The low levels of LiH₇⁹⁺ as a heptagonal pyramid

Nuclei 1–7 (charge 1) are at height z = 0, 1.15 from the z axis, at azimuths 0°, 360/7°, …, 2160/7°; nucleus 8 (charge 3) is at (0,0,0.6). They are held fixed. An electron in ℝ³, at distances r₁, …, r₈ from them, has H = −½Δ − 1/r₁ − … − 1/r₇ − 3/r₈ in atomic units. Which levels lie below −4.5, and in what order?

Bounds are rounded outwards (lower ones down, upper ones up). Gaps come from the printed bounds, as does the estimate's percentage error, which is rounded down.

The point group C₇v makes the sites within {1–7} equivalent. Its 5 symmetry sectors are named here by a function that belongs to each, about the centroid, (s) being the invariant one and φ the azimuth; (x,y), (xy) and (cos 3φ) are 2-fold. The second level of (s) is called 2(s). One s orbital on each of the 8 sites spans 2×(s), (x,y), (xy) and (cos 3φ), and the 24 p orbitals span 3×(s), 4×(x,y), 3×(xy), 3×(cos 3φ) and (sin 7φ).

Charge 3 alone has shells at −9/2, −9/8 and −1/2, and the others add −5.40 at its site. First-order perturbation theory within each shell is uncertified, and its states needn't resemble the true ones. Matched to each sector's levels by rank, it puts 1(s) near −9.886, 2(s) near −5.745, 1(x,y) near −5.488, 3(s) near −4.348 and 1(xy) near −2.841.

By Birman–Schwinger, the levels below −(3)²/2 are as many as the eigenvalues above 3 of Σ ZᵢPᵢₙ/n, where Zᵢ is site i's charge and Pᵢₙ projects on its shell n of Sturmians (hydrogen orbitals with exponent 3) in the inner product of −½Δ + 4.5. Past shell N, replacing 1/n by 0 can only lower that count, and by 1/(N+1) only raise it. The larger count is finite once 10/(N+1) < 3, from N = 3 on. Interval arithmetic gives these numbers of levels in each sector, and of states in all:
N | (s) | (x,y) | (xy) | others | states | time
2 | ≥1 | ≥0 | ≥0 | ≥0 | ≥1 | 20 ms
3 | 2–5 | 1–2 | 0–1 | 0–1 | 4–13 | 50 ms
4 | 2–3 | 1–2 | 0–1 | 0 | 4–9 | 60 ms
6 | 3 | 1 | 1 | 0 | 7 | 90 ms
So exactly 7 states, not counting spin, lie below −4.5.

Moving the exponent from 3 until a count changes encloses each level E.
level | N=4 (0.1 s) | N=8 (0.4 s) | N=13 (3.6 s) | functions | last gap/(−E)
1(s) | [−10.7, −8.9] | [−10.07, −9.85] | [−10.006, −9.945] | 567 | 0.6%
2(s) | [−7.06, −5.68] | [−6.70, −6.57] | [−6.660, −6.626] | 567 | 0.5%
3(s) | [−5.38, −4.16] | [−5.176, −5.124] | [−5.162, −5.149] | 567 | 0.3%
1(x,y) | [−6.73, −5.78] | [−6.614, −6.590] | [−6.6077, −6.6022] | 940 | 0.08%
1(xy) | [−5.20, −3.59] | [−4.936, −4.891] | [−4.9254, −4.9176] | 932 | 0.2%
Of 7 pairs of levels in different sectors, these columns order 5, 6 and 7. N = 13 proves 1(s) < 2(s) < 1(x,y) < 3(s) < 1(xy).

The first excitation, to 2(s), costs between 3.28 and 3.38. Among the pairs of levels in different sectors that the first-order estimate orders, these bounds confirm 7 and reverse none. The estimate −2.841 for 1(xy) is at least 42% too high.

With all lengths times 2, N = 13 gives 1(s) in [−7.32, −7.05], 2(s) in [−4.274, −4.231], 1(x,y) in [−4.0694, −4.0610], 3(s) in [−3.520, −3.501] and 1(xy) in [−3.443, −3.428]. So these levels have the same order at both sizes.